Glauber dynamics of a lattice gas on the diamond lattice

Every site of the diamond lattice (each site has 4 neighbours) has a particle (●) or none (○). A configuration's weight has a factor 1/3 per bond with both ends occupied and 3 per particle. At rate 1 each site is redrawn given the rest. Bound the generator's least nonzero decay rate Δ, for all large periodic systems whose sides are multiples of 6 cells.

All bounds and ranges are rounded outwards (lower limits down, upper ones up). The percentage width comes from the printed bounds.

Dobrushin's bound. A one-site difference between two coupled copies heals at rate 1. It spreads to a neighbour no faster than its influence, the total variation by which it changes that neighbour's law. So Δ ≥ 1 − Σ influence. Throughout, outside neighbours are treated as independent, even if shared or adjacent, which only adds cases. A site's law, as one neighbour (the partner) changes, with one row for each value of its odds:
other neighbours | odds ●:○ without the partner | P(●) if the partner is ●, ○ | influence
●●● | 1:9 | 1/28, 1/10 | 9/140
●●○ | 1:3 | 1/10, 1/4 | 3/20
●○○ | 1:1 | 1/4, 1/2 | 1/4
○○○ | 3:1 | 1/2, 3/4 | 1/4
Here 1 − (4·1/4) is 0, so it fails.

Pairs. Minus the generator is a sum H of projectors hₓ = 1 − (conditional average over site x), which commute unless adjacent, so H² ≥ H + Σ{h,h′} over bonds. Also {h,h′} ≥ −c(h + h′), with c the two sites' maximal correlation given the rest. The largest distinct values:
their odds without each other | joint weights | c²
1:1, 1:1 | [[1,3], [3,3]] | 6²/(4·6·4·6) = 1/16
So the largest c equals the largest influence, and this gains nothing on Dobrushin.

The coefficient of h may depend on the other sites, which h leaves alone. An exact check shows {h,h′} + ah + a′h′ ≥ 0 with these a, listed by the site's odds without its partner, for partner ●, ○:
1:9 → 0.227, 0.058; 3:1 → 0.262, 0.227; 1:3 → 0.283, 0.133; 1:1 → 0.321, 0.215
Over its bonds, a site's a add up to 4·0.227 = 0.908 amid ●●●●; 0.058 + 3·0.283 = 0.907 amid ●●●○; 2·0.133 + 2·0.321 = 0.908 amid ●●○○; 0.262 + 3·0.215 = 0.907 amid ●○○○; 4·0.227 = 0.908 amid ○○○○. The largest possible sum is 0.908, so Δ ≥ 0.092.

Clusters. A semidefinite program shares the products in H² among the bonds and the connected sets of k sites, so that each set's Σb{h,h′} + Σah is ≥ 0 for every boundary. Then Δ ≥ 1 − Σa, summed over the sets that contain a site.
k | shapes | boundary cases | Δ ≥ (each a constant) | Δ ≥ (each a depends on the neighbours) | unknowns in the latter | seconds
2 | 1 | 10 | none | 0.0941 | 8 | 0.02
3 | 1 | 40 | none | 0.121 | 27 | 0.08
4 | 2 | 128 | 0.0345 | 0.132 | 50 | 0.8
5 | 3 | 519 | 0.0937 | 0.143 | 105 | 22
Without the positive products of non-neighbours, k = 5 gives 0.119.

Upper bound. Δ ≤ ⟨H²⟩/⟨H⟩ for any test function. Take Σεₓuₓ, with u = 1, 0 on ●, ○ and ε alternating in sign. With dₓ = hₓuₓ, the ratio is 1 + 2Σ_bonds Re(ε*ε′)⟨dd′⟩/Σ_sites |ε|²⟨d²⟩. Each average lies between its extremes over all boundary conditions of a surrounding patch:
patch | ⟨d²⟩ | ⟨dd′⟩ | Δ ≤
8 sites (0.01 s) | 0.115 to 0.219 | 0.0205 to 0.0544 | 0.626
10 sites (0.01 s) | 0.117 to 0.218 | 0.0208 to 0.054 | 0.619
14 sites (0.02 s) | 0.122 to 0.212 | 0.0223 to 0.0527 | 0.580
20 sites (0.4 s) | 0.129 to 0.207 | 0.0243 to 0.0498 | 0.531
Per cell, the last is 1 + (−8·0.0243)/(2·0.207). So 0.143 ≤ Δ ≤ 0.531, a width of 73% of the upper bound.